Quantum Max Cut on a graph with 8 vertices and 15 edges

On 8 qubits, hᵢⱼ = (1 − SWAPᵢⱼ)/2 projects on a singlet. Bound the top eigenvalue λ of Σ hᵢⱼ over the 15 edges 1–2, 1–4, 1–7, 2–3, 2–5, 3–4, 3–6, 3–7, 4–5, 4–8, 5–6, 5–8, 6–7, 6–8, 7–8.

Bounds are rounded outwards (lower ones down, upper ones up). Percentages come from the printed bounds, and the share of λ that the matching achieves is rounded down.

Any state's score bounds λ from below. A maximum cut, {1,3,5,8} | {2,4,6,7}, misses 5–8, 6–7, and scores 13/2 as a product state. Singlets on the matching 1–7, 2–5, 3–6, 4–8 leave 1/4 on the other edges, and score 4 + 11/4 = 6.75.

From above, a star of d edges has Σh ≤ (d+1)/2, so the positive parts of 2⟨h⟩ − 1 form a fractional matching. Its dual, yᵢ + yⱼ ≥ 1 with y = 1/2 on every vertex, gives λ ≤ (15 + 4)/2 = 9.5.

Squares of Hermitian operators are nonnegative, and expand by h² = h and {hᵢⱼ, hᵢₖ} = (hᵢⱼ + hᵢₖ − hⱼₖ)/2. Images are under (1 2)(3 4)(5 7)(6 8).
  (9 − 4(h₁₂ + h₁₄) − 5h₁₇)² = 81 − 38(h₁₂ + h₁₄) − 45h₁₇ − 8h₂₄ − 10(h₂₇ + h₄₇), weight 3, 2 images
  (10 − 4(h₁₄ + h₃₄ + h₄₅) − 5h₄₈)² = 100 − 38(h₁₄ + h₃₄ + h₄₅) − 45h₄₈ − 8(h₁₃ + h₁₅ + h₃₅) − 10(h₁₈ + h₃₈ + h₅₈), weight 3, 2 images
  (2 − (h₃₆ + h₅₆ + h₆₇ + h₆₈))² = 4 − 1.5(h₃₆ + h₅₆ + h₆₇ + h₆₈) − 0.5(h₃₅ + h₃₇ + h₃₈ + h₅₇ + h₅₈ + h₇₈), weight 48, 2 images
  (5 − 2(h₁₇ + h₃₇ + h₆₇) − 3h₇₈)² = 25 − 9(h₁₇ + h₃₇ + h₆₇) − 12h₇₈ − 2(h₁₃ + h₁₆ + h₃₆) − 3(h₁₈ + h₃₈ + h₆₈), weight 10, 2 images
  (3 − 2(h₅₆ + h₅₈ + h₆₈))² = 9 − 6(h₅₆ + h₅₈ + h₆₈), weight 2, 2 images
The weighted sum is ≥ 0, with constant 2×3×81 + 2×3×100 + 2×48×4 + 2×10×25 + 2×2×9 = 2006. Dropping non-edges, each coefficient of −h should reach 228:
  1–2: 2×3×38 = 228
  1–4, 2–3: 2×3×38 = 228
  1–7, 2–5: 3×45 + 10×9 = 225, short by 3 each
  3–4: 2×3×38 = 228
  3–6, 4–8: 3×45 + 48×1.5 + 10×2 = 227, short by 1 each
  3–7, 4–5: 3×38 + 48×0.5 + 10×9 = 228
  5–6, 7–8: 48×1.5 + 48×0.5 + 10×12 + 2×6 = 228
  5–8, 6–7: 3×10 + 48×0.5 + 48×1.5 + 10×9 + 2×6 = 228
  6–8: 2×48×1.5 + 2×10×3 + 2×2×6 = 228
Since h ≤ 1, λ ≤ (2006 + 8)/228 < 8.8334.

Diagonalization certifies 8.43252 ≤ λ ≤ 8.43253. Measured from the lower end, the stars are 13% off and these squares 4.8%. At level k of a hierarchy, a semidefinite program finds the best sum of squares of degree-k polynomials in Paulis or swaps:
  Pauli level 1 (16 moments): λ ≤ 12.0001, 42% off
  swap level 1 (130 moments): λ ≤ 8.4537, 0.25% off
  Pauli level 2 (130 moments, 0.1 s): λ ≤ 8.4356, 0.037% off
  swap level 1 plus products of two edges (364 moments, 0.6 s): λ ≤ 8.43253, <0.001% off

Uncertified ⟨h⟩ at swap level 1 (in brackets, the top eigenstate), for one edge of each symmetry class: 0.65 (0.64) on 1–2, 0.63 (0.63) on 1–4, 0.68 (0.67) on 1–7, 0.58 (0.59) on 3–4, 0.64 (0.63) on 3–6, 0.58 (0.58) on 3–7, 0.71 (0.72) on 5–6, 0.08 (0.07) on 5–8, 0.60 (0.59) on 6–8.

Total spin 4 scores 0. For each lower total spin S, the top eigenvalue, and its bound from swap level 1 with ⟨hS²⟩ = S(S+1)⟨h⟩ imposed:
  S = 3, irrep [7,1], dimension 8 − 1 = 7: x/2 ≈ 3.366, where x² − 10x + 22 = 0; bound 3.367
  S = 2, irrep [6,2], dimension 28 − 8 = 20: 5.880; bound 5.930
  S = 1, irrep [5,3], dimension 56 − 28 = 28: 7.593; bound 7.645
  S = 0, irrep [4,4], dimension 70 − 56 = 14: 8.433; bound 8.450
Only S = 0 has a bound reaching λ.

By the printed squares alone, the matching achieves 6.75/8.8334 ≥ 76.4% of λ.